Beyond T2 with three-electron density matrices: HONCO with C–N at 2.4 Å, (6e, 6o)

The model geometry is planar Cs, with these bond lengths in Å: C–O1 1.16; C–N 1.20; N–O2 1.37; O2–H 0.97. Angles: O2–N–C 135°, O1–C–N 164°, H–O2–N 105°. Dihedrals: O2–N–C–O1 180°, H–O2–N–C 180°. From there C–N is set to 2.4 Å, the pieces moving rigidly. H is the Coulomb Hamiltonian of 6 electrons in the 6 natural orbitals of a ¹A′ CASSCF/def2-SVP solution, with 12 inner orbitals (10 a′, 2 a″) kept full. This finite model is defined by its integrals in double precision, and its lower bounds say nothing about the continuum.

Orbitals (Cs labels; main atomic weights):
1 (a′): on C; C 2s 66%, C 2p 29%
2 (a′): in-plane π(C–O1); O1 2p 70%, C 2p 28%
3 (a′): N 2p
4 (a″): N 2pπ
5 (a′): in-plane π*(C–O1); C 2p 68%, O1 2p 27%
6 (a″): π*(C–O1); C 2p 73%, O1 2p 19%

The determinant Φ with occupations |222000⟩ lies at −242.2148 hartree. E is H's lowest singlet eigenvalue, in millihartree (mEh) from there, and −E will be called the correlation energy. How much of the gap that the two-electron conditions leave do the four three-electron conditions close, and which of them matter?

Energy bounds are rounded outwards (lower ones down, upper ones up). The gaps and percentages that follow come from the printed numbers.

⟨H⟩ is linear in the one- and two-electron density matrices (the moments), so its minimum under conditions that every state obeys is a lower bound, here certified in interval arithmetic. The minimizing moments are called the optimum. With annihilators a, occupations n = a†a and their total N, ⟨B†B⟩ ≥ 0 for any linear combination B of monomials aa (D), a†a† (Q) or a†a (G). For aaa (T1) or a†aa (T2), the three-electron terms cancel in ⟨B†B + BB†⟩ ≥ 0. The moments are spin-invariant, and obey the sum rules ⟨X(N − 6)⟩ = ⟨XS_z⟩ = 0 for X = 1 or a†a.

Full CI (95 ¹A′ functions) gives a state Ψ with the leading weights |222000⟩ 0.683, |220200⟩ 0.275, |202020⟩ 0.016, |022002⟩ 0.010, |200220⟩ 0.0068, |020202⟩ 0.0040. Another singlet lies only about 3.3 mEh higher, so an optimum may resemble a mixture of states more than Ψ. Ψ proves E ≤ −65.3463 and is numerically exact, so a lower bound's gap to that is its own slack. With two-electron moments alone:
conditions | E ≥ | gap | gap over −E | seconds
DQG | −69.65 | 4.3037 | 6.6% | 0.08
DQG+T1 | −65.884 | 0.5377 | 0.82% | 0.1
DQG+T1+T2 | −65.3859 | 0.0396 | 0.061% | 0.8

T1 and T2 each ask only that a sum of two squares be positive. With three-electron moments as further unknowns, each square can be held positive alone: ⟨B†B⟩ ≥ 0 for B of type aaa (D3) and a†a†a† (Q3), which add up to T1, and a†aa (E3) and a†a†a (F3), which add up to T2. The sum rules, now also with X = a†a†aa, tie the 20 electron triples to the 15 pairs. The unknowns grow from 204 to 1,579, and the new conditions are matrices of these sizes, by spatial symmetry.
operators | a′ | a″
D3, Q3, spin 1/2 | 36 | 34
D3, Q3, spin 3/2 | 8 | 12
E3, F3, spin 1/2 | 112 | 104
E3, F3, spin 3/2 | 44 | 46

Each line below adds some of them to DQG+T1+T2. An eigenvalue is the least value of a condition's mean square over B with coefficients of norm 1, and the last column has those below −10⁻⁵ of the conditions left out, at the optimum found. That optimum is uncertified. Its three-electron moments do not enter ⟨H⟩ and need not be unique, so one violated inequality can sometimes be mended at no cost, even where the whole condition cannot.
added | E ≥ | gap over −E | share of the DQG+T1+T2 gap closed | seconds | eigenvalues
D3 and Q3 | −65.3839 | 0.058% | 5.1% | 7.0 | E3 −0.0032, F3 −0.0019
E3 | −65.3567 | 0.016% | 74% | 12 | D3 −0.00002, Q3 −0.00023, F3 −0.00025
F3 | −65.3580 | 0.018% | 70% | 13 | D3 −0.00086, E3 −0.00088
E3 and F3 | −65.3484 | 0.0032% | 95% | 7.9 | –
all four | −65.3482 | 0.0029% | 95% | 11 | –

With D3 and Q3, the optimum violates E3, for example on orbitals 1 [on C], 2 [in-plane π(C–O1)], 3 [N 2p], 4 [N 2pπ], 5 [in-plane π*(C–O1)] and 6 [π*(C–O1)]. Take B₁ = a†₅↓a₃↓a₂↑, B₂ = a†₂↓a₅↑a₃↓ and B₃ = a†₁↓a₆↑a₄↓.
rounded mean of | Ψ | optimum
B₁†B₁ = n₂↑n₃↓(1−n₅↓) = n₂↑n₃↓ − n₂↑n₃↓n₅↓ | 0.6937 | 0.6933
B₂†B₂ = (1−n₂↓)n₃↓n₅↑ | 0.0166 | 0.0161
B₃†B₃ = (1−n₁↓)n₄↓n₆↑ | 0.0043 | 0.0044
B₁†B₂ = n₃↓a†₂↑a†₂↓a₅↓a₅↑ | −0.1071 | −0.1064
B₁†B₃ = a†₂↑a†₃↓a₅↓a†₁↓a₆↑a₄↓ = a†₁↓a†₂↑a†₃↓a₆↑a₅↓a₄↓ | 0.0005 | 0.0002
B₂†B₃ = a†₃↓a†₅↑a₂↓a†₁↓a₆↑a₄↓ = −a†₁↓a†₃↓a†₅↑a₆↑a₄↓a₂↓ | 0.0000 | −0.0017
For B = B₁ + 6B₂ + 2B₃, the last column gives ⟨B†B⟩ = 0.6933 + 36×0.0161 + 4×0.0044 − 12×0.1064 + 4×0.0002 − 24×0.0017 = −0.0263, against 0.0253 in Ψ. T2 lets this pass, because the optimum's ⟨BB†⟩ is about 12, which makes up for it. Imposing this 3×3 block alone gains next to nothing.

With E3, the optimum violates F3, for example on orbitals 1 [on C], 2 [in-plane π(C–O1)], 3 [N 2p], 4 [N 2pπ] and 6 [π*(C–O1)]. Take B₁ = a†₂↑a†₆↑a₁↓, B₂ = a†₁↑a†₄↑a₂↓, B₃ = a†₃↑a†₄↑a₂↓ and B₄ = a†₁↑a†₂↑a₆↓.
rounded mean of | Ψ | optimum
B₁†B₁ = n₁↓(1−n₂↑)(1−n₆↑) = n₁↓ − n₁↓n₂↑ − n₁↓n₆↑ + n₁↓n₂↑n₆↑ | 0.02303 | 0.02303
B₂†B₂ = (1−n₁↑)n₂↓(1−n₄↑) | 0.01283 | 0.01284
B₃†B₃ = n₂↓(1−n₃↑)(1−n₄↑) | 0.00064 | 0.00064
B₄†B₄ = (1−n₁↑)(1−n₂↑)n₆↓ | 0.00043 | 0.00044
B₁†B₂ = a†₁↓a₆↑a₂↑a†₁↑a†₄↑a₂↓ = a†₁↑a†₁↓a†₄↑a₆↑a₂↓a₂↑ | 0.00000 | 0.00001
B₁†B₃ = a†₁↓a₆↑a₂↑a†₃↑a†₄↑a₂↓ = −a†₁↓a†₃↑a†₄↑a₆↑a₂↓a₂↑ | 0.00000 | −0.00001
B₁†B₄ = (1−n₂↑)a†₁↑a†₁↓a₆↓a₆↑ | −0.00302 | −0.00300
B₂†B₃ = −n₂↓(1−n₄↑)a†₃↑a₁↑ | 0.00261 | 0.00261
B₂†B₄ = −(1−n₁↑)a†₂↑a†₂↓a₆↓a₄↑ | 0.00008 | 0.00009
B₃†B₄ = a†₂↓a₄↑a₃↑a†₁↑a†₂↑a₆↓ = a†₁↑a†₂↑a†₂↓a₆↓a₄↑a₃↑ | 0.00002 | 0.00019
For B = B₁ + B₂ − 5B₃ + 6B₄, the last column gives ⟨B†B⟩ = 0.02303 + 0.01284 + 25×0.00064 + 36×0.00044 + 2×0.00001 + 10×0.00001 − 12×0.00300 − 10×0.00261 + 12×0.00009 − 60×0.00019 = −0.00459, against 0.00476 in Ψ. T2 lets this pass, because the optimum's ⟨BB†⟩ is about 33, which makes up for it. Imposing this 4×4 block alone gains next to nothing.

With F3, the optimum violates E3, for example on orbitals 2 [in-plane π(C–O1)], 4 [N 2pπ], 5 [in-plane π*(C–O1)] and 6 [π*(C–O1)]. Take B₁ = a†₄↓a₂↓a₂↑, B₂ = a†₄↓a₅↓a₅↑ and B₃ = a†₄↓a₆↓a₆↑.
rounded mean of | Ψ | optimum
B₁†B₁ = n₂↑n₂↓(1−n₄↓) = n₂↑n₂↓ − n₂↑n₂↓n₄↓ | 0.69610 | 0.69587
B₂†B₂ = (1−n₄↓)n₅↑n₅↓ | 0.01881 | 0.01882
B₃†B₃ = (1−n₄↓)n₆↑n₆↓ | 0.01153 | 0.01156
B₁†B₂ = (1−n₄↓)a†₂↑a†₂↓a₅↓a₅↑ | −0.10717 | −0.10706
B₁†B₃ = (1−n₄↓)a†₂↑a†₂↓a₆↓a₆↑ | −0.00385 | −0.00398
B₂†B₃ = (1−n₄↓)a†₅↑a†₅↓a₆↓a₆↑ | 0.00528 | 0.00624
For B = B₁ + 7B₂ − 3B₃, the last column gives ⟨B†B⟩ = 0.69587 + 49×0.01882 + 9×0.01156 − 14×0.10706 + 6×0.00398 − 42×0.00624 = −0.01495, against 0.02252 in Ψ. T2 lets this pass, because the optimum's ⟨BB†⟩ is about 16, which makes up for it. Imposing this 3×3 block alone gains next to nothing.

The optima can be compared with Ψ. In this selection, n with no arrow counts both spins.
rounded mean of | Ψ | all four | DQG+T1+T2 | DQG
n₁ | 1.963 | 1.963 | 1.963 | 1.953
n₂ | 1.953 | 1.953 | 1.952 | 1.943
n₃ | 1.425 | 1.425 | 1.424 | 1.362
n₄ | 0.574 | 0.574 | 0.576 | 0.638
n₅ | 0.053 | 0.053 | 0.053 | 0.059
n₆ | 0.032 | 0.032 | 0.032 | 0.044
a†₄↑a†₄↓a₃↓a₃↑ | −0.452 | −0.452 | −0.451 | −0.447
a†₅↑a†₅↓a₂↓a₂↑ | −0.151 | −0.151 | −0.151 | −0.155
a†₆↑a†₆↓a₁↓a₁↑ | −0.119 | −0.119 | −0.119 | −0.131

So −65.3482 ≤ E ≤ −65.3463. The three-electron conditions divide the gap by about 0.0396/0.0019 = 21, for 14 times the run time.